Binary alloy on the bcc lattice, with V₁, V₂, V₃ and V₄

The infinite bcc lattice consists of the integer points (x, y, z) with all three coordinates even or all odd, with metric R² = x² + y² + z². Each site has an occupation n = 0 or 1, and H = Σ V nᵢnⱼ, counting each pair once, with couplings labelled by symmetry class. A solute atom has n = 1, and a host atom n = 0.

class | R² | example | pairs per site
1 | 3 | (0,0,0) to (1,1,1) | 4
2 | 4 | (0,0,0) to (2,0,0) | 3
3 | 8 | (0,0,0) to (2,2,0) | 6
4 | 11 | (0,0,0) to (3,1,1) | 12

Bound the least energy per site E₀ at each concentration θ from 0 to 1/2, for (V₁, V₂, V₃, V₄) = (4, 3, 1, 4), (4, −3, 1, 1) and (4, −2, 3, 2).

With spatial averages θ = ⟨n⟩ and P = ⟨nᵢnⱼ⟩, the energy per site is E = 4V₁P₁ + 3V₂P₂ + 6V₃P₃ + 12V₄P₄. An inequality that holds in every state of a small cluster can be averaged over all the cluster's symmetry images. That makes it a linear constraint on these moments in any configuration, periodic or not. Below, a, b, c, … are the values on a cluster's sites, in order, and brackets give the classes of their pairs. Coexisting domains of two structures attain the chord between their points (θ, E). Kanamori's method proves a chord to be E₀ by writing E minus the chord as a sum of nonnegative terms.

For (4, 3, 1, 4), E = 16P₁ + 9P₂ + 6P₃ + 48P₄. A search of periodic cells suggests these structures, with moments (θ, P₁, P₂, P₃, P₄):
I: the pure host; (0, 0, 0, 0, 0); E = 0
II: solute atoms only at (0,0,0), with periods (2,2,2), (2,−2,2), (−2,2,2) (8-site cell, space group Im-3m); (1/8, 0, 0, 0, 0); E = 0
III: solute atoms only at (0,0,0), with periods (0,2,0), (2,0,2), (2,0,−2) (4-site cell, space group P4/mmm); (1/4, 0, 1/12, 1/12, 0); E = 5/4
IV: solute atoms only at (0,0,0), (2,0,0), (0,2,0), with periods (2,2,2), (2,−2,2), (−2,2,2) (8-site cell, space group Im-3m); (3/8, 0, 1/4, 1/4, 0); E = 15/4
V: solute atoms only where x ≡ 0 mod 2 (2-site cell, B2 order); (1/2, 0, 1/2, 1/2, 0); E = 15/2

Chord I–II is exact, as E = 16P₁ + 9P₂ + 6P₃ + 48P₄ ≥ 0.
On the 8-site cluster a (0,0,0), b (2,0,0), c (0,2,0), d (1,1,1), e (3,1,1), f (1,3,1), g (0,0,2), k (1,1,3) [ad, bd, be, cd, cf, dg, gk in class 1; ab, ac, ag, de, df, dk in 2; bc, bg, cg, ef, ek, fk in 3; ae, af, ak, bf, bk, ce, ck, eg, fg in 4], the integer N = a+b+c+d+e+f+g+k has ⟨N⟩ = 8θ and ⟨N²⟩ = 8θ + 14P₁ + 12P₂ + 12P₃ + 18P₄, so (N−1)(N−2) ≥ 0 gives L₁ = 1 − 8θ + 7P₁ + 6P₂ + 6P₃ + 9P₄ ≥ 0.
On the 8-site cluster a (−1,1,−1), b (1,1,−1), c (0,0,0), d (2,0,0), e (0,2,0), f (2,2,0), g (−1,1,1), k (1,1,1) [ac, ae, bc, bd, be, bf, cg, ck, dk, eg, ek, fk in 1; ab, ag, bk, cd, ce, df, ef, gk in 2; ak, bg, cf, de in 3; ad, af, dg, fg in 4], N = a+b+c+d+e+f+g+k has ⟨N⟩ = 8θ and ⟨N²⟩ = 8θ + 24P₁ + 16P₂ + 8P₃ + 8P₄, so (N−1)(N−2) ≥ 0 gives L₂ = 1 − 8θ + 12P₁ + 8P₂ + 4P₃ + 4P₄ ≥ 0.
Chord II–III is exact, as E − (10θ − 5/4) = (1/2)L₁ + (3/4)L₂ + (7/2)P₁ + (81/2)P₄ ≥ 0.
On the sites of L₁, N = a+b+c+d+e+f+g+k has ⟨N⟩ = 8θ and ⟨N²⟩ = 8θ + 14P₁ + 12P₂ + 12P₃ + 18P₄, so (N−2)(N−3) ≥ 0 gives L₃ = 3 − 16θ + 7P₁ + 6P₂ + 6P₃ + 9P₄ ≥ 0.
On the sites of L₂, N = a+b+c+d+e+f+g+k has ⟨N⟩ = 8θ and ⟨N²⟩ = 8θ + 24P₁ + 16P₂ + 8P₃ + 8P₄, so (N−2)(N−3) ≥ 0 gives L₄ = 3 − 16θ + 12P₁ + 8P₂ + 4P₃ + 4P₄ ≥ 0.
Chord III–IV is exact, as E − (20θ − 15/4) = (1/2)L₃ + (3/4)L₄ + (7/2)P₁ + (81/2)P₄ ≥ 0.
On the tetrahedron a (0,0,0), b (3,1,1), c (1,3,1), d (0,0,2) [ad in 2; bc in 3; ab, ac, bd, cd in 4], N = a+b+c+d has ⟨N⟩ = 4θ and ⟨N²⟩ = 4θ + 2P₂ + 2P₃ + 8P₄, so (N−1)(N−2) ≥ 0 gives L₅ = 1 − 4θ + P₂ + P₃ + 4P₄ ≥ 0.
On the tetrahedron a (3,1,−1), b (0,0,0), c (0,2,0), d (3,1,1) [ad, bc in 2; ab, ac, bd, cd in 4], N = a+b+c+d has ⟨N⟩ = 4θ and ⟨N²⟩ = 4θ + 4P₂ + 8P₄, so (N−1)(N−2) ≥ 0 gives L₆ = 1 − 4θ + 2P₂ + 4P₄ ≥ 0.
Chord IV–V is exact, as E − (30θ − 15/2) = 6L₅ + (3/2)L₆ + 16P₁ + 18P₄ ≥ 0.

The formation energies E − 79θ are −79/8 (II), −37/2 (III), −207/8 (IV) and −32 (V). A linear program at fixed θ also bounds E₀, starting from the range that the one-site moment leaves each term alone (Fréchet's inequalities). The table gives its bound at the θ of II, III, IV and V as larger clusters are admitted, and the worst gap there, relative to the 49/4 by which V beats a random arrangement with the same θ, which has E = 79/4.

θ | 1/8 | 1/4 | 3/8 | 1/2 | gap
each term alone (Fréchet) | 0 | 0 | 0 | 0 | 61%
plus L on ≤ 4 sites | 0 | 0 | 15/4 | 15/2 | 10%
plus L on ≤ 8 sites | 0 | 5/4 | 15/4 | 15/2 | 0

For (4, −3, 1, 1), E = 16P₁ − 9P₂ + 6P₃ + 12P₄. The candidates are:
I: θ = 0, E = 0
VI: solute atoms only where z ≡ 0 mod 4 (4-site cell, space group P4/mmm); (1/4, 0, 1/6, 1/12, 0); E = −1
V: θ = 1/2, E = −3/2

On (0,0,0), (2,0,0), (0,2,0) [ab, ac in 2; bc in 3], (b+c−a)(b+c−a−1) ≥ 0 gives L₇ = θ − 2P₂ + P₃ ≥ 0.
On the tetrahedron a (0,0,0), b (2,0,0), c (0,2,0), d (0,0,2) [ab, ac, ad in 2; bc, bd, cd in 3], N = b+c+d−a has ⟨N⟩ = 2θ and ⟨N²⟩ = 4θ − 6P₂ + 6P₃, so N(N−1) ≥ 0 gives L₈ = θ − 3P₂ + 3P₃ ≥ 0.
Chord I–VI is exact, as E + 4θ = 3L₇ + L₈ + 16P₁ + 12P₄ ≥ 0.
On a (1,1,−1), b (0,0,0), c (2,0,0), d (0,2,0), e (1,−1,1), f (−1,1,1), g (1,1,1), k (0,0,2) [ab, ac, ad, be, bf, bg, ce, cg, df, dg, ek, fk, gk in 1; ag, bc, bd, bk, eg, fg in 2; ae, af, cd, ck, dk, ef in 3; ak, cf, de in 4], N = a−b+c+d+e+f−g+k has ⟨N⟩ = 4θ and ⟨N²⟩ = 8θ + 2P₁ − 12P₂ + 12P₃ + 6P₄, so (N−1)(N−2) ≥ 0 gives L₉ = 1 − 2θ + P₁ − 6P₂ + 6P₃ + 3P₄ ≥ 0.
Chord VI–V is exact, as E − (−2θ − 1/2) = 3L₇ + (1/2)L₉ + (31/2)P₁ + (21/2)P₄ ≥ 0.
The formation energies E − 25θ are −29/4 (VI) and −14 (V).

For (4, −2, 3, 2), E = 16P₁ − 6P₂ + 18P₃ + 24P₄. The candidates are:
I: θ = 0, E = 0
VII: solute atoms only at (0,0,0), with periods (2,0,0), (0,4,0), (0,0,4) (8-site cell, space group P4/mmm); (1/8, 0, 1/24, 0, 0); E = −1/4
VI: θ = 1/4, E = 1/2
VIII: solute atoms only at (0,0,0), (0,2,0), (0,2,2), with periods (2,0,0), (0,4,0), (0,0,4) (8-site cell, space group P4/mmm); (3/8, 0, 7/24, 1/4, 0); E = 11/4
V: θ = 1/2, E = 6

Chord I–VII is exact, as E + 2θ = 2L₈ + 16P₁ + 12P₃ + 24P₄ ≥ 0.
On a (1,1,−1), b (0,0,0), c (2,2,0), d (1,−1,1), e (−1,1,1), f (2,0,2), g (0,2,2) [ab, ac, bd, be, df, eg in 1; ad, ae, bc, bf, bg, cf, cg, de, fg in 3; af, ag, cd, ce, dg, ef in 4], N = a+b+c+d+e+f+g has ⟨N⟩ = 7θ and ⟨N²⟩ = 7θ + 12P₁ + 18P₃ + 12P₄, so (N−1)(N−2) ≥ 0 gives L₁₀ = 1 − 7θ + 6P₁ + 9P₃ + 6P₄ ≥ 0.
On a cluster of 18 sites, optimized weights (not listed), checked on all 2¹⁸ states, give L₁₁ = 4 − 25θ + 38P₁ − 12P₂ + 57P₃ + 38P₄ ≥ 0.
Chord VII–VI is not proved: E − (6θ − 10/9) = (10/9)L₈ + (2/9)L₁₀ + (2/9)L₁₁ + (56/9)P₁ + (128/9)P₄ ≥ 0 falls 1/9 short, at moments (1/6, 0, 2/27, 1/54, 0) for which no structure was found.
On a (−1,−1,−1), b (1,1,−1), c (0,0,0), d (2,0,0), e (0,2,0), f (1,−1,1), g (−1,1,1), k (1,1,1), l (0,0,2), m (2,2,2), add these lines, whose means follow the arrows:
  6(c + k) − 6(a + m) − 9(b + d + e + f + g + l) → −54θ
  6(bd + be + df + eg + fl + gl) − 2(ac + bc + cf + cg + dk + ek + kl + km) → 20P₁
  −3(bk + cd + ce + cl + fk + gk) → −18P₂
  6(bf + bg + de + dl + el + fg) + 3(ab + af + ag + dm + em + lm) → 54P₃
  6(ad + ae + al + bl + bm + dg + ef + fm + gm) → 54P₄
Over 2¹⁰ states the least sum is −12, so L₁₂ = 6 − 27θ + 10P₁ − 9P₂ + 27P₃ + 27P₄ ≥ 0.
Chord VI–VIII is exact, as E − (18θ − 4) = (2/3)L₁₂ + (28/3)P₁ + 6P₄ ≥ 0.
On the tetrahedron a (0,0,0), b (2,2,0), c (−1,1,1), d (1,1,3) [ac in 1; ab, cd in 3; ad, bc, bd in 4], N = a+b+c+d has ⟨N⟩ = 4θ and ⟨N²⟩ = 4θ + 2P₁ + 4P₃ + 6P₄, so (N−1)(N−2) ≥ 0 gives L₁₃ = 1 − 4θ + P₁ + 2P₃ + 3P₄ ≥ 0.
Chord VIII–V is exact, as E − (26θ − 7) = L₉ + 6L₁₃ + 9P₁ + 3P₄ ≥ 0.
The formation energies E − 52θ are −27/4 (VII), −25/2 (VI), −67/4 (VIII) and −20 (V). At θ = 1/2 the linear program's bound, with Fréchet's inequalities always kept, drops from 6 to 108/19 without L₁₃. No other single L matters there.

The searches whose results were kept took 2 s.